Spin-polarized electrons in the n = 3 Landau level at ν = 1/9 with Rytova–Keldysh repulsion: bounds in the thermodynamic limit

Spin-polarized electrons are restricted to the n = 3 Landau level of the infinite plane, at filling ν = 1/9. In units of the magnetic length ℓ and e²/ℓ, the potential's Fourier transform is 2πf(q)/q with f = 1/(1 + 2 q), the level's form factor is F(q) exp(−q²/4) with F = 1 − (3/2) q² + (3/8) q⁴ − (1/48) q⁶, and a uniform background cancels the q = 0 term. Bound e, the least energy per particle of a translation-invariant state.

Bounds are rounded outwards (lower ones down, upper ones up). Gaps come from the printed numbers.

A full level has the exchange energy −X, with X = ½∫ f F² exp(−q²/2) dq ≈ 0.173843 (rounded up), and uniform Hartree–Fock has e₀ = −νX ≈ −0.01932. Fourier components b_G of the local filling add Σ b_G² U(G)/(2ν), where U is the direct minus the exchange potential. These periodic states (the crystals are triangular), averaged over translations, bound e from above. Each shows its first shells with |b_G| > 0.002, with U at the unrounded G, and r collects the other shells and the rounding.
Stripes of wave number 0.8, G ≈ 0.80, 1.60, 2.40: e₀ + (9/2)·[2·0.109²·(−0.298) + 2·0.102²·(−0.264) + 2·0.092²·(−0.259) + r] ≤ −0.124, with r ≈ −0.0064.
Electron crystal, G ≈ 0.90, 1.56, 1.80: e₀ + (9/2)·[6·0.091²·(−0.306) + 6·0.061²·(−0.262) + 6·0.050²·(−0.269) + r] ≤ −0.14574, with r ≈ −0.003007.
Two-electron bubbles, G ≈ 0.63, 1.10, 1.27: e₀ + (9/2)·[6·0.090²·(−0.202) + 6·0.057²·(−0.286) + 6·0.044²·(−0.267) + r] ≤ −0.123, with r ≈ −0.0047.
Three-electron bubbles, G ≈ 0.52, 0.90, 1.04: e₀ + (9/2)·[6·0.090²·(−0.004) + 6·0.057²·(−0.306) + 6·0.043²·(−0.294) + r] ≤ −0.083, with r ≈ −0.00473.

The pair projector on relative angular momentum m has the Fourier transform 4π L_m(q²) exp(−q²/2), with Laguerre's L_m. A positive-definite interaction costs at least its Hartree energy less its self-energy, which for that projector is ν − (−1)^m per particle. Pairs with even m don't occur, so their energies can be changed freely, and the others can be lowered. So add any pair energies w_m with w_m ≤ 0 for odd m and P(q) = f F² + 2q Σ w_m L_m(q²) ≥ 0 for q ≥ 0. Then e ≥ −X − (8/9) Σ_even w_m + (10/9) Σ_odd w_m.
With w₀, …, w₈ = −0.0133, 0, −0.0034, −0.0026, −0.0059, −0.0056, −0.0077, −0.003, 0.0001, Σ w_m L_m(x) = −0.0414 + 0.1326 x − 0.2783 x²/2! + 0.3356 x³/3! − 0.2474 x⁴/4! + 0.1092 x⁵/5! − 0.0259 x⁶/6! + 0.0022 x⁷/7! + 0.0001 x⁸/8!, at x = q². An exact root count shows P ≥ 0, with local minima of 0.00035 at q ≈ 0.92, 0.0013 at q ≈ 1.94, 0.038 at q ≈ 3.05 and 1.6 at q ≈ 4.35. So e ≥ −0.173843 + (−8/9)·(−0.0302) + (10/9)·(−0.0112) ≥ −0.15945.

The table gives nearly the best such bound, with w_m to six places, as more m are used, so its rows are separate certificates that can beat the more coarsely rounded working above. It also describes the dual optimum (uncertified): the rings where P = 0, which carry all its structure factor, and its pairs per particle in each channel, which would be 2/9 without correlations.
m ≤ | e ≥ | gap | first rings, q | pairs, m = 1, 3, … | time
0 | −0.17385 | 22% | – | – | 20 ms
2 | −0.17385 | 22% | – | – | 60 ms
4 | −0.17385 | 22% | – | – | 50 ms
6 | −0.17385 | 22% | – | – | 50 ms
8 | −0.15865 | 10% | 0.92, 1.95, 3.07 | 0.13, 0, 0, 0 | 0.2 s
12 | −0.15235 | 5.2% | 0.92, 1.73, 2.58 | 0, 0, 0, 0 | 0.2 s
20 | −0.15164 | 4.7% | 0.90, 1.66, 2.43 | 0, 0, 0, 0 | 0.4 s
32 | −0.15154 | 4.6% | 0.90, 1.64, 2.22 | 0, 0, 0, 0 | 0.9 s
So −0.15154 ≤ e ≤ −0.14574, with the lower bound from the row m ≤ 32, whose own certificate isn't printed. Gaps are shares of e₀ − (−0.14574) = 0.12642, and include the trial state's error.

Other fillings, with m ≤ 20:
ν | e ≥ | e ≤ | best state tried
1/6 | −0.15658 | −0.14514 | electron crystal
1/4 | −0.16178 | −0.15220 | two-electron bubbles
1/3 | −0.16534 | −0.15533 | three-electron bubbles
2/5 | −0.16692 | −0.15546 | three-electron bubbles
1/2 | −0.16887 | −0.15753 | stripes of wave number 0.85